Six strictly correlated dipoles in a Gaussian dot

In the continuous plane, six dipoles have a density ρ ∝ exp(−r²). Pairs at distance d repel with w = 1/d³. V is the least mean repulsion of any plan, a joint distribution of the 6 positions with density ρ.

Bounds on V are rounded outwards (lower ones down, upper ones up), and percentages come from the printed numbers unless stated otherwise.

A first bound uses only ∫r²ρ = 6·1 = 6. As Σ_{i<j} d² = 6Σ|r_i|² − |Σr_i|², the mean d² of the 15 pairs is at most (2/5)·6 = 2.4, and since w is falling and convex in d², V is at least 15 times w at that d²: V ≥ 4.0.

Upper bounds. The mean number N(r) within r is 1, 2, … at r = 0.427, 0.637, 0.833, 1.05, 1.34. Cut ρ into 2400 thin annuli of equal weight, deal them into 400 equally likely configurations, optimize each one's angles and rotate it at random. Placing dipoles at N(r) = t, 1 + t, 2 + t, … for 0 < t < 1 gives V ≤ 11.455, the zigzag t, 2 − t, 2 + t, 4 − t, 4 + t, … gives 10.693, and annealing the deal gives 10.500 (6 s).

Lower bounds. Suppose w ≥ g = u(r) + u(r′) + Σ_{l≤L} K_l(r, r′) cos lθ at all radii and mutual angles θ, where each kernel K_l is positive semidefinite. Summed over all pairs and self-pairs, its term is a sum of squared multipole moments, which average at least those of ρ (zero for l > 0). So V ≥ 5∫ρu + ½∬ρρK₀ − ½Σ∫ρK_l(r, r). A semidefinite program finds g in 18 radial splines, and interval arithmetic checks it everywhere, lowering it slightly where needed. Gaps to the best plan are relative to its repulsion:
L | unknowns | V ≥ | gap | time | g at r = r′ = 0.83
0 | 171 | 5.489 | 48% | 5 s | 0.219
1 | 342 | 9.158 | 13% | 8 s | 0.591 + 0.603 cos θ
2 | 513 | 10.252 | 2.4% | 9 s | 0.992 + 1.169 cos θ + 0.396 cos 2θ
3 | 684 | 10.420 | 0.76% | 12 s | 1.201 + 1.456 cos θ + 0.602 cos 2θ + 0.130 cos 3θ
4 | 855 | no gain | 0.76% | 14 s | 1.200 + 1.455 cos θ + 0.601 cos 2θ + 0.131 cos 3θ
Terms of g under 0.0005 in size are left out.

So 10.420 ≤ V ≤ 10.500. What follows is uncertified. In the best plan, multipole fluctuations account for 9% of the unrounded gap (l = 0), 22% (l = 1), 3% (l = 2) and 4% (l = 3). The rest is any other l, w − g on the plan's pairs, and discretization.

The bound's derivative approximates the Kantorovich potential v = δV/δρ; a trap −v would balance the repulsion. The last three columns are averages over the best plan, for a dipole at r and for the count within r:
r | N(r) | ρ | v − v(1.8) | outward force | distance to nearest neighbour | count's variance
0.18 | 0.19 | 1.8 | 10.3 | 5.1 | 0.82 | 0.16
0.32 | 0.58 | 1.7 | 9.26 | 8.8 | 0.80 | 0.24
0.46 | 1.14 | 1.5 | 7.87 | 10 | 0.80 | 0.12
0.57 | 1.66 | 1.4 | 6.69 | 10 | 0.82 | 0.32
0.68 | 2.22 | 1.2 | 5.54 | 9.4 | 0.86 | 0.43
0.78 | 2.73 | 1.0 | 4.59 | 8.7 | 0.85 | 0.24
0.89 | 3.28 | 0.86 | 3.65 | 8.1 | 0.87 | 0.23
1 | 3.79 | 0.70 | 2.84 | 6.9 | 0.93 | 0.33
1.1 | 4.21 | 0.57 | 2.21 | 6.0 | 0.94 | 0.27
1.3 | 4.89 | 0.35 | 1.25 | 4.2 | 1.0 | 0.11
1.5 | 5.37 | 0.20 | 0.598 | 2.9 | 1.2 | 0.23
1.8 | 5.77 | 0.075 | 0 | 1.7 | 1.4 | 0.18

How closely the rounded series for g follow w at r = r′ = 0.83:
θ | w | L = 1 | L = 2 | L = 4
15° | 98.307 | 1.173 | 2.464 | 3.219
30° | 12.609 | 1.113 | 2.202 | 2.761
45° | 3.901 | 1.017 | 1.819 | 2.136
60° | 1.749 | 0.893 | 1.379 | 1.496
75° | 0.969 | 0.747 | 0.952 | 0.963
90° | 0.618 | 0.591 | 0.596 | 0.599
105° | 0.438 | 0.435 | 0.346 | 0.396
120° | 0.337 | 0.290 | 0.210 | 0.303
150° | 0.243 | 0.069 | 0.178 | 0.240
180° | 0.219 | −0.012 | 0.219 | 0.215

Each program's dual is a relaxed pair distribution. In any plan 6 + 2⟨Σ_{i<j} cos lθ⟩ is a mean square, but these distributions need to keep it nonnegative only for l ≤ L:
l | L = 1 | L = 2 | L = 4 | plan
1 | 0.1 | 1.1 | 0.4 | 0.1
2 | −17 | 0.9 | 1.5 | 1.7
3 | 17 | −7 | 0.5 | 0.8
4 | 21 | 25 | 7 | 10
5 | −8 | 6 | 10 | 1.1
6 | 0.3 | 14 | 9 | 10

Some of the plan's configurations, as radii and angles from the outermost, with their repulsion before rounding:
2.0 at 0°, 1.0 at 143°, 0.85 at 234°, 0.81 at 53°, 0.70 at 321°, 0.13 at 150°: repulsion 10.1
1.7 at 0°, 1.1 at 140°, 0.90 at 239°, 0.77 at 57°, 0.59 at 323°, 0.23 at 162°: repulsion 10.4
1.6 at 0°, 1.2 at 135°, 0.95 at 241°, 0.71 at 59°, 0.52 at 321°, 0.30 at 169°: repulsion 10.5
1.5 at 0°, 1.1 at 124°, 1.1 at 237°, 0.57 at 53°, 0.56 at 308°, 0.35 at 180°: repulsion 10.9
1.4 at 0°, 1.3 at 129°, 1.0 at 244°, 0.63 at 63°, 0.45 at 316°, 0.40 at 174°: repulsion 10.7